Two coupled potential curves

(a) A particle on the line with two internal states has H = −d²/dx² + [[V₁, C], [C, V₂]] (ħ²/2m = 1), with V₁ = x² + 4x, V₂ = 4x² − 4x + 4 and C = 5. Enclose its lowest energy E₀.
(b) As in (a), with V₂ = 4x² − 6x + 4.

Bounds are rounded outwards (lower ones down, upper ones up). Gaps and percentages come from the rounded numbers as printed.

(a) Each channel obeys −d²/dx² ≥ W′ − W² with a W of its own. So with Uᵢ = Vᵢ + Wᵢ′ − Wᵢ², H ≥ E if U₁ > E and (U₁ − E)(U₂ − E) ≥ C² everywhere.

The uncoupled oscillators' W₁ = x + 2 and W₂ = 2x − 1 give the constants −3 and 5, so E₀ ≥ 1 − √(4² + 25) = 1 − √41 > −5.404.

Take W₁ = W₂ = 3x/4 + 7/6, and E = −25/6. Then
  U₁ − E = 7x²/16 + 9x/4 + 32/9 = (7/16)(x + 18/7)² + 167/252
  U₂ − E = 55x²/16 − 23x/4 + 68/9
  (U₁ − E)(U₂ − E) − C² = 385x⁴/256 + 167x³/32 + 373x²/144 − 31x/9 + 151/81 = (x − 1/3)²[(385/256)(x + 2389/1155)² + 5963/49280] + (1/64)(x + 15/2)² + 37/144
so E₀ ≥ −25/6 > −4.167.

Upper bound. Put exp(−a(x − bᵢ)²/2) in channel i, with overlap exp(−a(b₁ − b₂)²/4). For a = 4/5, b₁ = −8/5 and b₂ = −4/5, the channels' energies are 2/5 + 5/8 − 96/25 = −563/200 and 2/5 + 5/2 + 244/25 = 633/50, and their coupling is 5e^(−16/125). So E₀ ≤ 1969/400 − √((619/80)² + 25e^(−32/125)) < −3.978.

So −4.167 ≤ E₀ ≤ −3.978, a gap of 22% of the height above the lower adiabatic curve's minimum (0.845). Numerically (uncertified) E₀ ≈ −3.9846. On the same scale the lower bounds −5.404 and −4.167 miss it by 168% and 22%, and the upper by 0.78%.

(b) The uncoupled oscillators' W₁ = x + 2 and W₂ = 2x − 3/2 give the constants −3 and 15/4, so E₀ ≥ 3/8 − √((27/8)² + 25) = 3/8 − √2329/8 > −5.658.

Take W₁ = W₂ = 2x/3 + 1, and E = −21/5. Then
  U₁ − E = 5x²/9 + 8x/3 + 58/15 = (5/9)(x + 12/5)² + 2/3
  U₂ − E = 32x²/9 − 22x/3 + 118/15
  (U₁ − E)(U₂ − E) − C² = 160x⁴/81 + 146x³/27 − 194x²/135 − 332x/45 + 1219/225 = (160/81)(x² + 219x/160 − 3/2)² + (227/288)(x + 528/1135)² + 13667/17025
so E₀ ≥ −21/5 = −4.2.

For a = 1, b₁ = −5/3 and b₂ = −1, the channels' energies are 1/2 + 1/2 − 35/9 = −26/9 and 1/2 + 2 + 14 = 33/2, and their coupling is 5e^(−1/9). So E₀ ≤ 245/36 − √((349/36)² + 25e^(−2/9)) < −3.871.

So −4.200 ≤ E₀ ≤ −3.871, a gap of 39% of the height above the lower adiabatic curve's minimum (0.842). Numerically (uncertified) E₀ ≈ −3.8896. On the same scale the lower bounds −5.658 and −4.200 miss it by 210% and 37%, and the upper by 2.2%.